Three proposed lower bounds for BH⁵⁺ at R = 0.22

In atomic units and in the continuum, h = −∇²/2 − 5/r₁ − 1/r₂, with the centres fixed 0.22 apart. E is its lowest level.
Test these claims.
(a) The 1s orbital of the first centre is that atom's exact ground state, so perturbing it to first order gives E ≥ −25/2 − 1·(1 − 2.1·e^(−2.2))/0.22.
(b) Each centre binds the electron by at most its own 1s energy, so E ≥ −25/2 − 1/2.
(c) The first atom has at least −25/2, and by Newton's theorem its cloud feels at most 1/0.22 from the other centre, so E ≥ −25/2 − 1/0.22.

Final and intermediate bounds are rounded outwards (lower ones down, upper ones up) unless marked otherwise, with their coefficients and those of P rounded in the safe direction. The gap comes from the printed bounds.

1. A bound that holds. Put ξ = (r₁ + r₂)/0.22, η = (r₂ − r₁)/0.22, x = (1 − η)/2 and ψ = (ξ + c)^σ·e^(βη − pξ)P(x), with σ = 1.32/(2p) − 1. Then hψ/ψ + 2p²/0.22² = (GP/P − f)/(2r₁r₂), where y = 1/(ξ + c),
f = σ[2pc + σ + 1 − 2(p(c² − 1) + cσ)y + (σ − 1)(c² − 1)y²] and GP = x(1 − x)(4(p² − β²)P + 4βP′ − P″) + (1 − 2x)((2β − 0.88)P − P′).
By Barta's inequality, P > 0 and GP ≥ P·max f prove that h is at least −2p²/R², with R the distance between the centres. P comes from the power series, and a polynomial is nonnegative on [0, 1] if its coefficients' running sums are.
At p = 0.63, σ = 1.32/1.26 − 1 ≈ 0.047619, and c = 0.97 gives f ≤ 0.1081 − 0.0008y + 0.0027y² ≤ 0.1084 for 0 < y ≤ 1/1.97.
With β = 0.4, P = 1 − 0.19x + 0.11x² has GP − 0.1084P = 0.0016 + 0.019396x + 0.137232x² − 0.05012x³ − 0.104236x⁴, with running sums 0.0016, 0.020996, 0.158228, 0.108108, 0.003872.
So E ≥ −2·0.63²/0.22² = −3969/242 ≥ −16.401.

2. A trial state. Take e^(−0.61ξ)Y with Y = 1 + 0.47η + 0.1η². The volume element is (ξ² − η²)dξ dη. So for charges Z₁ and Z₂ and a decay rate w in ξ, ⟨h⟩ = 2⟨w²(ξ² − 1) + (1 − η²)Y′²/Y² − R(Z₁ + Z₂)ξ − R(Z₁ − Z₂)η⟩/(R²⟨ξ² − η²⟩), with separate averages over ξ and η. The weight e^(−1.22ξ) on ξ > 1 gives ⟨ξ⟩ = 111/61 and ⟨ξ²⟩ = 14821/3721. Also
Y² = 1 + 0.94η + 0.4209η² + 0.094η³ + 0.01η⁴ and (1 − η²)Y′² = 0.2209 + 0.188η − 0.1809η² − 0.188η³ − 0.04η⁴.
The weight Y² has mean 1.1423 on |η| < 1, and gives ⟨η⟩ = 9964/34269, ⟨η²⟩ ≈ 0.366753 and ⟨(1 − η²)Y′²/Y²⟩ = 1526/11423. So
⟨h⟩ ≈ 2(0.61²·2.98307 + 0.133590 − 1.32·1.81967 − 0.88·0.290758)/(0.22²(3.98307 − 0.366753)), and ⟨h⟩ ≤ −16.160.

3. The claims.
(a) comes to −15.988 (rounded down), and is false: the trial state lies at least 0.172 below it. E is concave in the second charge, so its tangent is an upper bound.
(b) comes to −13, and is false: the trial state lies at least 3.16 below it. Each 1s energy uses the whole kinetic energy, and h has it only once.
(c) comes to −17.045 (rounded up). That's true, as E ≥ −16.401, but the argument fails. Newton's theorem needs a spherical cloud, and the electron can move towards the other centre.

Result: −16.401 ≤ E ≤ −16.16. The gap is 1.5% of the trial state's total binding, 16.16.